Ground-state phase diagram of the hard-core lattice gas on the stuffed honeycomb lattice

The infinite stuffed honeycomb lattice consists of the integer points (x, y), of type A where x − y is divisible by 3 and B elsewhere, with metric R² = x² + xy + y². Each site has an occupation n = 0 or 1, and H = Σ V nᵢnⱼ − Σ μ nᵢ, counting each pair once, with couplings labelled by symmetry class. No two particles may form a pair of class 1 or 1′.

class | R² | example | pairs per site
1 | 1 | (0,0) to (1,0), A–B | 2
1′ | 1 | (1,0) to (0,1), B–B | 1
2 | 3 | (2,0) to (0,1), B–B | 2
3 | 4 | (0,0) to (2,0), A–B | 2

Bound the ground-state energy per site, E₀, for all real V₂, V₃, μ_A and μ_B.

With spatial averages θ = ⟨n⟩ and P = ⟨nᵢnⱼ⟩, the energy per site is E = −(1/3)μ_A θ_A − (2/3)μ_B θ_B + 2V₂P₂ + 2V₃P₃. An inequality that holds in every state of a small cluster can be averaged over all the cluster's symmetry images. That makes it a linear constraint on these moments in any configuration, periodic or not. Below, a, b, c, … are the values on a cluster's sites, in order, and brackets give the classes of their pairs.

On the pair a (0,0), b (2,0) [types AB; in class 3], L₁ = ⟨a(1−b)⟩ = θ_A − P₃ ≥ 0.
On the right triangle a (0,0), b (2,0), c (0,1) [types ABB; ac excluded; bc in class 2; ab in 3], the integer N = a−b+c has ⟨N⟩ = θ_A and ⟨N²⟩ = θ_A + 2θ_B − 2P₂ − 2P₃, so N(N−1) ≥ 0 gives L₂ = θ_B − P₂ − P₃ ≥ 0.
On the rhombus a (0,0), b (1,0), c (−1,1), d (0,1) [types ABBB; ab, ac, ad, bd, cd excluded; bc in 2], N = a+b+c+d has ⟨N⟩ = θ_A + 3θ_B and ⟨N²⟩ = θ_A + 3θ_B + 2P₂, so (N−1)(N−2) ≥ 0 gives L₃ = 1 − θ_A − 3θ_B + P₂ ≥ 0.
On a (1,−1), b (0,0), c (1,0), d (2,0), e (0,1) [types BABBB; ab, ac, bc, be, cd, ce excluded; ad, ae, de in 2; bd in 3], N = a+b+c+d+e has ⟨N⟩ = θ_A + 4θ_B and ⟨N²⟩ = θ_A + 4θ_B + 6P₂ + 2P₃, so (N−1)(N−2) ≥ 0 gives L₄ = 1 − θ_A − 4θ_B + 3P₂ + P₃ ≥ 0.
On a (2,−2), b (0,−1), c (1,−1), d (2,−1), e (3,−1), f (0,0), g (1,0), k (2,0), l (−1,1), m (0,1), o (1,1), p (2,1), r (0,2) [types BBBABABBBBABB], add these lines, whose means follow the arrows:
  −4(d + f + o) → −12θ_A
  −2(a + b + e + l + p + r) − 6(c + k + m) − 10g → −40θ_B
  2(ab + ag + bg + ck + cm + eg + ep + gl + gp + gr + km + lr) − 2(ae + bl + pr) → 18P₂
  af + bd + dp + eo + fr + lo → 6P₃
Over 262 allowed states the least sum is −12, so L₅ = 6 − 6θ_A − 20θ_B + 9P₂ + 3P₃ ≥ 0.

These, with the obvious P₂ ≥ 0 and P₃ ≥ 0, enclose a polytope with 8 vertices. As E is linear, its least value at a vertex bounds E₀ from below.

vertex | k with Lₖ = 0 | θ_A | θ_B | P₂ | P₃ | E
I | 2, 3, 4, 5 | 1 | 0 | 0 | 0 | −μ_A/3
II | 1, 2, 3 | 0 | 1/2 | 1/2 | 0 | (3V₂ − μ_B)/3
III | 1, 2 | 0 | 0 | 0 | 0 | 0
IV | 1, 2, 3, 4 | 1/4 | 1/4 | 0 | 1/4 | (6V₃ − μ_A − 2μ_B)/12
V | 1, 4 | 0 | 1/4 | 0 | 0 | −μ_B/6
VI | 1, 4, 5 | 0 | 3/8 | 1/6 | 0 | (4V₂ − 3μ_B)/12
VII | 1, 3, 4, 5 | 1/9 | 1/3 | 1/9 | 1/9 | (6V₂ + 6V₃ − μ_A − 6μ_B)/27
VIII | 1, 3, 5 | 0 | 3/7 | 2/7 | 0 | (4V₂ − 2μ_B)/7

Periodic structures realize these:
I: particles on type A and vacancies on type B.
II: particles only where x − y ≡ 1 mod 3 (3-site cell).
III: the empty lattice.
IV: particles only at (0,0), (2,0), (0,2), with periods (2,2), (−2,4) (12-site 2×2 cell).
V: particles only at (0,1), (2,1), with periods (2,2), (−2,4) (12-site 2×2 cell).
VI: particles only where 2x − 5y ≡ 1, 2, 5, 13, 16, 17 mod 24 (24-site cell).
VII: particles only at (0,0), (2,0), (3,1), (5,1), (0,2), (1,3), (1,5), with periods (3,3), (−3,6) (27-site 3×3 cell).

No structure was found for VIII, so the bounds do not meet everywhere. At μ_A = 30, μ_B = 69, V₂ = 10, V₃ = 3, for example, VIII and VI give −14 ≤ E₀ ≤ −167/12, a gap of 0.60% of the range of the realized vertices' energies, −167/12 to 0. A structure found away from the vertices narrows this gap. A realized vertex is a ground state wherever no adjacent vertex (in brackets) is lower, for example:
V: μ_B ≥ 2μ_A (I), μ_B ≥ 0 (III), 6V₃ ≥ μ_A (IV), 4V₂ ≥ μ_B (VI).
VI: 3μ_B ≥ 4V₂ + 4μ_A (I), μ_B ≥ 4V₂ (V), 24V₃ + 3μ_B ≥ 12V₂ + 4μ_A (VII), 20V₂ ≥ 3μ_B (VIII).
VII: 3μ_B ≥ 3V₂ + 3V₃ + 4μ_A (I), 30V₃ + 6μ_B ≥ 24V₂ + 5μ_A (IV), 12V₂ + 4μ_A ≥ 24V₃ + 3μ_B (VI), 66V₂ + 7μ_A ≥ 42V₃ + 12μ_B (VIII).

The last table starts from the box in which each moment has its own range, and admits the Lₖ by cluster size. It counts the region's vertices and those that a structure realizes. The searches whose results were kept took 0.05 s, with candidate clusters and inequalities already listed.

inequalities | vertices | realized | relative volume
none | 16 | 2 | 642
up to 2 sites | 12 | 2 | 321
up to 3 sites | 7 | 2 | 80.3
up to 4 sites | 5 | 4 | 1.12
up to 5 sites | 6 | 5 | 1.004
up to 13 sites | 8 | 7 | 1.000